Exactly solvable pieces for the spin-5/2 Heisenberg model on a partly triangle-decorated star lattice, J = (1, 2/3, −1)

Spins 5/2 sit on the infinite star lattice with an extra site joined to both ends of each bond of one kind. Its 2D cell has nine sites (A1 to A6, B1 to B3), and A6(0,−1) is A6 shifted by (0,−1) cells. Each cell's 15 bonds form three symmetry classes:
class 1, J₁ = 1: A1–A2, A1–A3, A2–A3, A4–A5, A4–A6, A5–A6 (original bonds, making triangles)
class 2, J₂ = 2/3: A1–A6(0,−1), A2–A5(−1,0), A3–A4 (original bonds, making dimers)
class 3, J₃ = −1: A1–B2, A2–B3(−1,0), A3–B1, A4–B1, A5–B3, A6–B2(0,1) (making three-site paths)
H = Σ J Sᵢ·Sⱼ counts each bond once, with ħ = 1. Bound the ground-state energy per site, e.

Decimal bounds are rounded outwards (lower ones down, upper ones up). Gaps and percentages come from the printed numbers.

Let cₖ be the mean of ⟨S·S⟩ over class k. The classes have 2/3, 1/3 and 2/3 bonds per site, so e = (2/3)c₁ + (2/9)c₂ − (2/3)c₃. An operator inequality on a small piece, averaged over its symmetry copies, constrains c₁, c₂ and c₃ in any state. Minimizing e under such constraints gives a lower bound. A piece's sites are numbered as listed, and a sum of spins shares its letter with its quantum number.

Single bonds allow −35/4 ≤ c₁, c₂, c₃ ≤ 25/4, so e ≥ −215/18, with the optimum c = (−35/4, −35/4, 25/4).

Stars.
(a) On the two-arm star {A1, A2, A3}, K = S₂+S₃ and T = S₁+K give S₁·K = (1/2)T(T+1) − (1/2)K(K+1) − 35/8, with minimum −15 at (K, T) = (5, 5/2) (next −25/2 at (4, 3/2), then −23/2 at (5, 7/2)). Its two bonds of class 1 give 2c₁ ≥ −15, which the last optimum's −35/2 violates.
(b) On the three-arm star {A1, A2, A3, A6(0,−1)}, K = S₂+S₃+S₄ and T = S₁+K give S₁·K = (1/2)T(T+1) − (1/2)K(K+1) − 35/8, with minimum −85/4 at (K, T) = (15/2, 5) (next −75/4 at (13/2, 4), then −65/4 at (11/2, 3)). Its bonds 1–2, 1–3 (class 1) and 1–4 (class 2) give 2c₁ + c₂ ≥ −85/4, which the last optimum's −105/4 violates.
By c₃ ≤ 25/4, (a) and (b), e = (2/3)(−c₃) + (1/9)(2c₁) + (2/9)(2c₁ + c₂) ≥ −25/6 − 5/3 − 85/18 = −95/9, now at c = (−15/2, −25/4, 25/4).

Simplices.
(c) On the triangle {A1, A2, A3}, T = S₁+S₂+S₃ gives S₁·S₂ + S₁·S₃ + S₂·S₃ = (1/2)T(T+1) − 105/8, with minimum −51/4 at T = 1/2 (next −45/4 at 3/2, then −35/4 at 5/2). Its three bonds of class 1 give 3c₁ ≥ −51/4, which the last optimum's −45/2 violates.
By c₂ ≥ −35/4, c₃ ≤ 25/4 and (c), e = (2/9)c₂ + (2/3)(−c₃) + (2/9)(3c₁) ≥ −35/18 − 25/6 − 17/6 = −161/18, now at c = (−17/4, −35/4, 25/4).

Pieces with weighted inner bonds.
(d) On the triangle {B1, A3, A4}, K = S₂+S₃ and T = S₁+K give −6S₁·K + 5S₂·S₃ = −3T(T+1) + (11/2)K(K+1) − 35/2, with minimum −235/4 at (K, T) = (2, 9/2) and (3, 11/2) (next −215/4 at (1, 7/2) and (4, 13/2), then −175/4 at (0, 5/2) and (5, 15/2)). Its bonds 2–3 (class 2) and 1–2, 1–3 (class 3), counted with their weights, give 5c₂ − 12c₃ ≥ −235/4, which the last optimum's −475/4 violates.
(e) On the triangle {B1, A3, A4}, K = S₂+S₃ and T = S₁+K give −8S₁·K + 5S₂·S₃ = −4T(T+1) + (13/2)K(K+1) − 35/4, with minimum −295/4 at (K, T) = (3, 11/2) and (4, 13/2) (next −275/4 at (2, 9/2) and (5, 15/2), then −235/4 at (1, 7/2)). Its bonds 2–3 (class 2) and 1–2, 1–3 (class 3), counted with their weights, give 5c₂ − 16c₃ ≥ −295/4, which the last optimum's −575/4 violates.
By (c), (d) and (e), e = (2/9)(3c₁) + (1/90)(5c₂ − 12c₃) + (1/30)(5c₂ − 16c₃) ≥ −17/6 − 47/72 − 59/24 = −107/18, now at c = (−17/4, −11/4, 15/4).

Trial states give upper bounds.
Point the spins in a plane, with A1 at 0°, A2 at 240°, A3 at 120°, A4 at 30°, A5 at 150°, A6 at 270°, B1 at 75°, B2 at 315°, B3 at 195° in every cell. Then c₁ = (25/4)cos 120°, c₂ = (25/4)cos 90° and c₃ = (25/4)cos 45°, so e ≤ −5.0296.
Put A3, A4 and B1 down and A1, A2, A5, A6, B2 and B3 up in every cell. Then 4 of 6, 0 of 3 and 0 of 6 bonds are antiparallel, so c = (−25/12, 25/4, 25/4) and e ≤ −25/6 < −4.1666.
On each antiparallel bond, with i up and j down, now apply exp(−2iθ SˣᵢSʸⱼ), and write s = sin θ, u = cos θ. These gates commute, and a partner of spin S shortens a site's mean spin by u^(2S). Summing 2S over a site's partners gives m = 5 (A1, A2, A5, A6), 10 (A3, A4) and 0 (B1, B2, B3). With g = uᵐ⁻¹, a gated bond's ⟨S·S⟩ is multiplied by gᵢgⱼ + s(gᵢ + gⱼ), and any other's by u^(2S) for each partner that its ends don't share:
  c₁ = 25/12 − (25/6)u¹³ − (25/6)su⁴ − (25/6)su⁹
  c₂ = (25/6)u¹⁰ + (25/12)u²⁰
  c₃ = (25/6)u⁵ + (25/12)u¹⁰
At s = 0.11, c ≈ (−2.6475, 5.7652, 6.0021) and e ≤ −4.4852.

Each row keeps the pieces above it, except in the last column. Gaps run from the exact fractions above to the −5.0296 of the coplanar state, relative to its magnitude.
pieces added | inequalities kept for these pieces (the strongest for each left side) | e ≥ | gap | e ≥ from these and single bonds
single bonds | 6 | −11.9445 | 137% | −11.9445
stars | 9 | −10.5556 | 110% | −10.5556
simplices | 2 | −8.9445 | 78% | −8.9445
pieces with weighted inner bonds | 117 | −5.9445 | 18% | −6.0874
The last column also rests on:
  21c₁ ≥ −375/4, from weights 8 (1–2, 1–3) and 5 (2–3) on the triangle {A1, A2, A3}
  for pieces with weighted inner bonds, e = (1/90)(5c₂ − 12c₃) + (2/63)(21c₁) + (1/30)(5c₂ − 16c₃) ≥ −47/72 − 125/42 − 59/24 = −767/126
Of the inequalities kept in all rows together, 122 aren't printed above, as no bound in the table needs them.

So −5.9445 ≤ e ≤ −5.0296. The coplanar state, with c ≈ (−3.125, 0, 4.4194), leaves slack 3.3750 in (c), 5.7172 in (d) and 3.0396 in (e). Multiplied by 2/9, 1/90 and 1/30, that is 82%, 7% and 11% of the gap of 0.9149. With e ≤ −5.0296, single bonds and the lettered inequalities force −4.250 ≤ c₁ ≤ −2.877; c₃ ≥ 0.377.

Varying J₃ alone also uses:
  c₂ − 4c₃ ≥ −75/4, from weights 1 (2–3) and −2 (1–2, 1–3) on the triangle {B1, A3, A4}
  5c₂ − 8c₃ ≥ −195/4, from weights 5 (2–3) and −4 (1–2, 1–3) on the triangle {B1, A3, A4}
  17c₁ + 6c₂ ≥ −445/4, from weights 6 (1–2, 1–3, 1–4) and 5 (3–4) on the tailed triangle {A1, A6(0,−1), A2, A3}
The bound is then a broken line:
J₃ | optimal c | e ≥
−2 to −4/3 | (−17/4, 25/4, 25/4) | −13/9 + (25/6)J₃
−4/3 to −16/15 | (−17/4, 5/4, 5) | −23/9 + (10/3)J₃
−16/15 to −4/5 | (−17/4, −11/4, 15/4) | −31/9 + (5/2)J₃
−4/5 to −8/15 | (−17/4, −23/4, 5/2) | −37/9 + (5/3)J₃
−8/15 to 0 | (−17/4, −13/2, 65/32) | −77/18 + (65/48)J₃